The order of the low levels of HeH₃³⁺ (butterfly, R = 1.5 bohr)

Two electrons move in the continuum around fixed nuclei: two equilateral triangles of side R share the edge H(1)–H(2) and have their tips at He and H(3), with a dihedral angle of 120°, where R = 1.5. In atomic units Ĥ = h₁ + h₂ + 1/r₁₂, with h = −∇²/2 − 1/r_H(1) − 1/r_H(2) − 2/r_He − 1/r_H(3). Energies omit the nuclear repulsion, 3·1/1.5 + 2·2/1.5 + 2/2.25 ≈ 5.556. The point group is Cs, with H(1) at (0.45, 0, 0.75), H(2) at (0.45, 0, −0.75), He at (−0.68, −0.65, 0) and H(3) at (0.45, 1.30, 0). Levels are numbered 1¹A′, 2¹A′, … in each sector. How much of their order can be proved?

Bounds are rounded outwards (lower ones down, upper ones up). Gaps come from the printed numbers.

The states of h below −1 are counted by the eigenvalues above 1 of its Birman–Schwinger kernel. Expanding that in 1540 Sturmians, with a bound on the rest, shows that eigenvalue number 14 is at most 0.941, so there are only 13: 9×a′ + 4×a″. Gaussian orbitals |i⟩ approximate those, and 4×a′ + a″ more allow for correlation. Bounds on their residuals prove h ≥ Σ eᵢ|i⟩⟨i| − 1(1 − P), where P projects on all 18. These are the main ones used below, with their radius about the centre of charge, their mean inverse distance from each kind of centre (which shows where they sit) and their e:

orbital | √⟨r²⟩ | ⟨1/r_H(1)⟩ | ⟨1/r_He⟩ | ⟨1/r_H(3)⟩ | e
1a′ | 1.10 | 0.82 | 1.76 | 0.54 | −3.924
2a′ | 1.36 | 0.89 | 1.00 | 0.91 | −2.875
1a″ | 1.53 | 0.95 | 0.66 | 0.57 | −2.310
3a′ | 1.69 | 0.70 | 0.63 | 0.78 | −2.119
4a′ | 2.2 | 0.58 | 0.61 | 0.67 | −1.667
5a′ | 2.4 | 0.48 | 0.64 | 0.49 | −1.557

Without repulsion a configuration has its bare energy, the sum of its e. A state with an electron outside P is only known to lie above −3.924 − 1 = −4.924, a ceiling on every bound from these orbitals. Bazley's projection restores part of the repulsion: by Cauchy–Schwarz, 1/r₁₂ is at least the operator that is (Q r₁₂ Q)⁻¹ on a set Q of configurations and 0 elsewhere, so that replacement lowers every level. Here Q holds all 324 products, and the true Ĥ in the same space gives upper bounds (21 s). Each gap is relative to the level's distance below the one-electron ion at −3.924.

level | leading configuration (uncertified) | its bare energy | lower | upper | gap
1¹A′ | (1a′)² 92% | −3.924 − 3.924 = −7.848 | −6.921 | −6.858 | 2.1%
1³A′ | 1a′ 2a′ 98% | −3.924 − 2.875 = −6.799 | −6.241 | −6.223 | 0.78%
2¹A′ | 1a′ 2a′ 85% | −3.924 − 2.875 = −6.799 | −5.985 | −5.888 | 4.9%
1³A″ | 1a′ 1a″ 98% | −3.924 − 2.310 = −6.234 | −5.677 | −5.649 | 1.6%
1¹A″ | 1a′ 1a″ 94% | −3.924 − 2.310 = −6.234 | −5.585 | −5.519 | 4.1%
2³A′ | 1a′ 3a′ 97% | −3.924 − 2.119 = −6.043 | −5.511 | −5.493 | 1.1%
3¹A′ | 1a′ 3a′ 90% | −3.924 − 2.119 = −6.043 | −5.433 | −5.391 | 2.9%
3³A′ | 1a′ 4a′ 90% | −3.924 − 1.667 = −5.591 | −5.121 | −5.093 | 2.4%
4¹A′ | (2a′)² 65% | −2.875 − 2.875 = −5.750 | −5.121 | −5.064 | 5.0%
5¹A′ | 1a′ 4a′ 63% | −3.924 − 1.667 = −5.591 | −5.049 | −5.003 | 4.3%
4³A′ | 1a′ 5a′ 93% | −3.924 − 1.557 = −5.481 | −5.031 | −5.001 | 2.8%

The same calculation puts every other level at −4.963 or above, so exactly 6·1 + 5·3 = 21 states lie lower, counting each level's spin and spatial degeneracy. The proved order is 1¹A′ < 1³A′ < 2¹A′ < 1³A″ < 1¹A″ < 2³A′ < 3¹A′ < {3³A′, 4¹A′} < {5¹A′, 4³A′}, with overlapping enclosures in braces.

Separate Temple–Lehmann bounds with correlated Gaussians narrow 1¹A′ to [−6.8660611, −6.8660012], 1³A′ to [−6.2256582, −6.2255609], 2¹A′ to [−5.90678, −5.90607] and 1³A″ to [−5.654419, −5.654264].

Where one configuration makes up at least half of both a triplet and a singlet of the same symmetry, the best of these enclosures test Hund's rule. The means are those of the pure configuration in each spin:

configuration | levels | ⟨r₁₂⟩ | ⟨1/r₁₂⟩ | singlet − triplet | lower level
1a′ 2a′ | 1³A′, 2¹A′ | 1.92, 1.46 | 0.594, 0.972 | [0.3187809, 0.3195882] | triplet
1a′ 1a″ | 1³A″, 1¹A″ | 1.91, 1.64 | 0.603, 0.781 | [0.069264, 0.135419] | triplet
1a′ 3a′ | 2³A′, 3¹A′ | 2.03, 1.83 | 0.571, 0.708 | [0.060, 0.120] | triplet
1a′ 4a′ | 3³A′, 5¹A′ | 2.30, 2.20 | 0.526, 0.644 | [0.044, 0.118] | triplet